Handy–Bessis bounds for the potential 25x⁴ − 25x² on −1 < x < 1

A particle is held in −1 < x < 1 by hard walls, where ψ = 0. It has H = p² + V, with V = 25x⁴ − 25x² and ħ = 2m = 1. V has local minima of −6.25 at x ≈ ±0.707; a local maximum of 0 at x = 0. Bound the lowest level, E₀.

Bounds, including derived ones, are rounded outwards (lower ones down, upper ones up). Widths and widening factors come from the printed numbers.

The lowest state has no node, so μₜ = ∫xᵗψ dx are the moments of a positive measure. For a test function h, (H − E)h = R with
  R = −h″ + (25x⁴ − 25x² − E)h.
At E = E₀, ∫Rψ dx = −σh(−1) − σh(1), where σ = |ψ′| at x = 1. Taking h = xᵗ for even t gives
  25μₜ₊₄ − 25μₜ₊₂ − Eμₜ − t(t − 1)μₜ₋₂ + 2σ = 0
With μ₀ = 1, in terms of E, μ₂ and μ₄,
  σ = 0.5E + 12.5μ₂ − 12.5μ₄
  μ₆ = 0.08 − 0.04E − μ₂ + 0.04Eμ₂ + 2μ₄
  μ₈ = 0.08 − 0.08E − 1.52μ₂ + 0.04Eμ₂ + 3μ₄ + 0.04Eμ₄
  μ₁₀ = (50 − 73E − E² − 1575μ₂ + E²μ₂ + 3250μ₄ + 75Eμ₄)/625
  μ₁₂ = (162 − 152E − 3E² − 3600μ₂ + 18Eμ₂ + 2E²μ₂ + 6675μ₄ + 150Eμ₄ + E²μ₄)/625

Their Hankel matrix must be positive, also when weighted by 1 − x². For instance,
  μ₂μ₆ − μ₄² = 0.08μ₂ − 0.04Eμ₂ − μ₂² + 0.04Eμ₂² + 2μ₂μ₄ − μ₄² ≥ 0
  μ₄μ₈ − μ₆² = (−4 + 4E − E² + 100μ₂ − 54Eμ₂ + 2E²μ₂ − 150μ₄ + 50Eμ₄ − 625μ₂² + 50Eμ₂² − E²μ₂² + 1550μ₂μ₄ − 75Eμ₂μ₄ − 625μ₄² + 25Eμ₄²)/625 ≥ 0
Where that fails, some h has R > 0 and is not negative at a wall, which the integral above forbids at E₀. At E = −4,
  h = −x² + 1.2
  h″ = −2
  R = −25x⁶ + 55x⁴ − 34x² + 6.8
R is positive for −1 < x < 1, with minimum 0.36 at x ≈ ±0.665. As h > 0 too, the local energy E + R/h exceeds E, and E₀ > −4 (Barta).
At E = −0.15,
  h = −x⁸ + 4x⁶ − 5.4x⁴ + 0.1x² + 2.303
  h″ = −56x⁶ + 120x⁴ − 64.8x² + 0.2
  R = −25x¹² + 125x¹⁰ − 235.15x⁸ + 194.1x⁶ − 65.735x⁴ + 7.24x² + 0.14545
R is positive for −1 < x < 1, with minimum 0.018 at x ≈ ±0.565. Also h > 0, so E₀ > −0.15.
At E = 3,
  h = −x⁴ + 4x² − 2.8
  h″ = −12x² + 8
  R = −25x⁸ + 125x⁶ − 167x⁴ + 70x² + 0.4
R is positive for −1 < x < 1, with minimum 0.40 at x = 0. Here h(1) = 0.2, and h changes sign at x ≈ ±0.951. Kept only where h < 0, so that hR < 0, the test function is a trial state of energy below E, so E₀ < 3.
At E = 0.13,
  h = x⁸ − 5x⁶ + 7x⁴ − 2.995
  h″ = 56x⁶ − 150x⁴ + 84x²
  R = 25x¹² − 150x¹⁰ + 299.87x⁸ − 230.35x⁶ + 74.215x⁴ − 9.125x² + 0.38935
R is positive for −1 < x < 1, with minimum 0.017 at x ≈ ±0.319. Here h(1) = 0.005, and h changes sign just inside the walls, so E₀ < 0.13.
The table has the best bounds found as more moments are used, each with an exactly checked h. Diagonalization guides the search for E. The interval's width is relative to the first excitation energy, E₁ − E₀ ≈ 5.55.

moments up to | largest parity block | E₀ | width | seconds
x⁴ | 2 | ≥ −6.3 | — | 0.05
x⁶ | 2 | ≥ −2.7 | — | 0.05
x⁸ | 3 | [−1.6, 2.5] | 0.74 | 0.05
x¹⁰ | 3 | [−0.6, 0.31] | 0.16 | 0.05
x¹² | 4 | [−0.10, 0.10] | 0.036 | 0.07
x¹⁴ | 4 | [−0.010, 0.049] | 0.011 | 0.05
x¹⁶ | 5 | [0.0112, 0.0147] | 6.3×10⁻⁴ | 0.07
x²⁰ | 6 | [0.01341, 0.01358] | 3.1×10⁻⁵ | 0.08
x²⁴ | 7 | [0.0134811, 0.0134831] | 3.6×10⁻⁷ | 0.1

With moments up to x¹⁰: leaving out the matrix weighted by 1 − x² widens the interval to [−2.8, 2.5], by a factor of 5.8.

Let E* be the lowest level for odd states. With test functions x h,
  R = −h″ − 2x⁻¹h′ + (25x⁴ − 25x² − E)h
  25μₜ₊₄ − 25μₜ₊₂ − Eμₜ − t(t + 1)μₜ₋₂ + 2σ = 0
  σ = 0.5E + 12.5μ₂ − 12.5μ₄
  μ₆ = 0.24 − 0.04E − μ₂ + 0.04Eμ₂ + 2μ₄
  μ₈ = 0.24 − 0.08E − 1.2μ₂ + 0.04Eμ₂ + 3μ₄ + 0.04Eμ₄
At E = 5.5,
  h = −x⁸ + 2.9x⁶ − 2.05x⁴ − 1.896x² + 2.0463
  h′ = −8x⁷ + 17.4x⁵ − 8.2x³ − 3.792x
  h″ = −56x⁶ + 87x⁴ − 24.6x² − 3.792
  R = −25x¹² + 97.5x¹⁰ − 118.25x⁸ + 59.9x⁶ − 11.9675x⁴ + 0.2705x² + 0.12135
R is positive for −1 < x < 1, with minimum 0.0027 at x ≈ ±0.526. Also h > 0, so E* > 5.5.
At E = 5.74,
  h = x⁸ − 3.1x⁶ + 2.22x⁴ + 2.25x² − 2.369
  h′ = 8x⁷ − 18.6x⁵ + 8.88x³ + 4.5x
  h″ = 56x⁶ − 93x⁴ + 26.64x² + 4.5
  R = 25x¹² − 102.5x¹⁰ + 127.26x⁸ − 53.456x⁶ + 1.9822x⁴ + 1.91x² + 0.09806
R is positive for −1 < x < 1, with minimum 0.0076 at x ≈ ±0.703. Here h(1) = 0.001, and h changes sign just inside the walls, so E* < 5.74.
Moments up to x²⁴ put E* in [5.56789625, 5.56789654], and E* − E₀ in [5.55441315, 5.55441544].